Order of two Bloch levels at M in a hexagonal lattice with space group P31m

A particle in the infinite continuum has H = −∇² + V, with

V = 0.2 C₁ − 0.2 C₂ − 0.1 C₃
C₁ = cos z
C₂ = [cos x + cos y + cos(x − y)] sin z
C₃ = sin(2x − y) − sin(x − 2y) − sin(x + y)

The coordinates are the phases bᵢ·r of the cell's reciprocal basis, so ∇² = ∂x² + ∂x∂y + ∂y² + 1.5∂z², with energies in units of ħ²b₁²/2m. Reciprocal vectors G = (h, j, l) have integer entries, and |G|² = h² + hj + j² + 1.5l².

At Bloch vector k = (1/2, 0, 0), sector A is even under (x, y, z) → (−x, −x + y, z). Sector B is odd under (−x, −x + y, z). Bound their lowest levels, E_A and E_B, and Δ = E_B − E_A.

Bounds are rounded outwards (lower ones down, upper ones up), and each term in a sum's upper bound is rounded up. Percentages, and bounds on Δ for this V, come from the printed numbers.

Term by term V ≥ −(0.2×1 + 0.2×3 + 0.1×3) = −1.1, and subdividing the cell proves V ≥ v = −0.633.

Sector A has symmetrized waves of kinetic energy 0.25, 0.75, 0.75, …, of which eleven are needed.

function | kinetic energy t | mean square
f₁ = cos(x/2) | 0.25 | 1/2
f₂ = sin(3x/2 − y) − sin(x/2 + y) | 1.75 | 1
f₃ = cos(x/2) cos z | 1.75 | 1/4
f₄ = cos(x/2) sin z | 1.75 | 1/4
f₅ = sin(x/2 − y + z) | 2.25 | 1/2
f₆ = sin(x/2 − y − z) | 2.25 | 1/2
f₇ = sin(3x/2 − y + z) − sin(x/2 + y − z) | 3.25 | 1
f₈ = sin(3x/2 − y − z) − sin(x/2 + y + z) | 3.25 | 1
f₉ = sin(3x/2 − 2y) + sin(x/2 − 2y) | 3.25 | 1
f₁₀ = cos(3x/2) sin z | 3.75 | 1/4
f₁₁ = sin(5x/2 − y) − sin(3x/2 + y) | 4.75 | 1

C₁f₁ = f₃
C₂f₁ = (1/2) f₄ + (1/2) f₅ − (1/2) f₆ + (1/4) f₇ − (1/4) f₈ + (1/2) f₁₀
C₃f₁ = (1/2) f₂ − (1/2) f₉ + (1/2) f₁₁
Vf₁ = −0.05 f₂ + 0.2 f₃ − 0.1 f₄ − 0.1 f₅ + 0.1 f₆ − 0.05 f₇ + 0.05 f₈ + 0.05 f₉ − 0.1 f₁₀ − 0.05 f₁₁

So f₁ has energy θ = 0.25, and squared couplings (after normalization) w₂ = 0.05²×2 = 0.005, w₃ = 0.2²/2 = 0.02, w₄ = 0.1²/2 = 0.005, w₅ = 0.1² = 0.01, w₆ = 0.1² = 0.01, w₇ = 0.05²×2 = 0.005, w₈ = 0.05²×2 = 0.005, w₉ = 0.05²×2 = 0.005, w₁₀ = 0.1²/2 = 0.005 and w₁₁ = 0.05²×2 = 0.005. W = V − v is nonnegative with mean 0.633 in f₁, so Cauchy–Schwarz gives W ≥ |Wf₁⟩⟨Wf₁|/⟨f₁, Wf₁⟩ (Aronszajn). This rank-one term lifts the lowest level of −∇² + v from −0.383 to at least E, for any E between that and the next level, 0.117, at which Σ w/(t + v − E) ≤ 0.633²/(E + 0.383) − 0.633. At E = 0.11 the left side is 0.03/1.007 + 0.02/1.507 + 0.015/2.507 + 0.005/3.007 + 0.005/4.007 ≤ 0.030 + 0.014 + 0.006 + 0.002 + 0.002 = 0.054 and the right is at least 0.179, so E_A ≥ 0.11. V averages 0 in f₃, so f₁ + u f₃ has energy (0.25 + 0.2 u + 0.875 u²)/(1 + 0.5 u²), and u = −0.13 gives E_A ≤ 0.24.

Sector B starts at t = 0.25, 1.75, 1.75, …, of which nine are needed.

function | t | mean square
g₁ = sin(x/2) | 0.25 | 1/2
g₂ = cos(3x/2 − y) − cos(x/2 + y) | 1.75 | 1
g₃ = sin(x/2) sin z | 1.75 | 1/4
g₄ = sin(x/2) cos z | 1.75 | 1/4
g₅ = cos(3x/2 − y + z) − cos(x/2 + y − z) | 3.25 | 1
g₆ = cos(3x/2 − y − z) − cos(x/2 + y + z) | 3.25 | 1
g₇ = cos(3x/2 − 2y) − cos(x/2 − 2y) | 3.25 | 1
g₈ = sin(3x/2) sin z | 3.75 | 1/4
g₉ = cos(5x/2 − y) − cos(3x/2 + y) | 4.75 | 1

C₁g₁ = g₄
C₂g₁ = −(1/2) g₃ − (1/4) g₅ + (1/4) g₆ + (1/2) g₈
C₃g₁ = (1/2) g₂ + (1/2) g₇ − (1/2) g₉
Vg₁ = −0.05 g₂ + 0.1 g₃ + 0.2 g₄ + 0.05 g₅ − 0.05 g₆ − 0.05 g₇ − 0.1 g₈ + 0.05 g₉

Here θ = 0.25, and w₂ = 0.05²×2 = 0.005, w₃ = 0.1²/2 = 0.005, w₄ = 0.2²/2 = 0.02, w₅ = 0.05²×2 = 0.005, w₆ = 0.05²×2 = 0.005, w₇ = 0.05²×2 = 0.005, w₈ = 0.1²/2 = 0.005 and w₉ = 0.05²×2 = 0.005. Now W has mean 0.633, and E = 0.21 lies between −0.383 and 1.117. The sum is 0.03/0.907 + 0.015/2.407 + 0.005/2.907 + 0.005/3.907 ≤ 0.0331 + 0.0063 + 0.0018 + 0.0013 = 0.0425, against 0.633²/0.593 − 0.633 ≥ 0.0426, so E_B ≥ 0.21. V averages 0 in g₄, so g₁ + u g₄ has energy (0.25 + 0.2 u + 0.875 u²)/(1 + 0.5 u²), and u = −0.13 gives E_B ≤ 0.237.

So far −0.03 ≤ Δ ≤ 0.127, which leaves the order open. Now let P project on a sector's n functions of least kinetic energy, listed above or not. Ritz's upper bound ignores the rest. Schur's lower bound keeps the couplings to them, but lowers V to −0.633 among them. Aronszajn's lowers W = V + 0.633 ≥ 0 to WP(PWP)⁻¹PW, and also bounds the second level, which Temple's inequality needs.

sector | n | Ritz (upper) | Schur | Aronszajn | Temple | (upper − best lower)/splitting | time
A | 1 | 0.25 | 0.11 | 0.11 | no bound | 1395% | 4 ms
A | 3 | 0.250 | 0.193 | 0.198 | 0.061 | 518% | 5 ms
A | 7 | 0.231 | 0.206 | 0.207 | 0.123 | 239% | 5 ms
A | 18 | 0.2154 | 0.2122 | 0.2122 | 0.1913 | 32% | 7 ms
A | 45 | 0.212743 | 0.212688 | 0.212689 | 0.211859 | 0.54% | 12 ms
A | 102 | 0.21269265 | 0.21269251 | 0.21269251 | 0.21268876 | 0.0014% | 30 ms
B | 1 | 0.250 | 0.207 | 0.210 | 0.186 | 398% | 5 ms
B | 5 | 0.2303 | 0.2209 | 0.2211 | 0.2114 | 92% | 5 ms
B | 12 | 0.2254 | 0.2222 | 0.2222 | 0.2178 | 32% | 6 ms
B | 29 | 0.222761 | 0.222728 | 0.222728 | 0.222591 | 0.33% | 9 ms
B | 65 | 0.2227320 | 0.2227307 | 0.2227307 | 0.2227221 | 0.013% | 18 ms
B | 152 | 0.22273078 | 0.22273077 | 0.22273077 | 0.22273075 | 0.00010% | 60 ms

Hence 0.01003812 ≤ Δ ≤ 0.01003827, and A is lower. Among all the levels at this k (uncertified), E_A is band 1 and E_B is band 2.

First-order perturbation theory gives Δ = 0, missing the splitting. Second order gives 0.25 − 0.03/1.5 − 0.02/2 − 0.015/3 − 0.005/3.5 − 0.005/4.5 ≈ 0.21246 for A, which is provably too low, by about 2.3% of |Δ|. For B it gives 0.25 − 0.03/1.5 − 0.015/3 − 0.005/3.5 − 0.005/4.5 ≈ 0.22246, which is provably too low, by about 2.7% of |Δ|.

With λV in place of V, the two unrounded second-order sums predict Δ ≈ 0.01 λ².

λ | predicted | certified Δ
−1 | 0.0100 | [0.0100, 0.0101]
0.25 | 0.000625 | [0.000625, 0.000626]
0.5 | 0.00250 | [0.00250, 0.00251]
1 | 0.0100 | [0.0100, 0.0101]
2 | 0.0400 | [0.0405, 0.0406]
4 | 0.160 | [0.163, 0.164]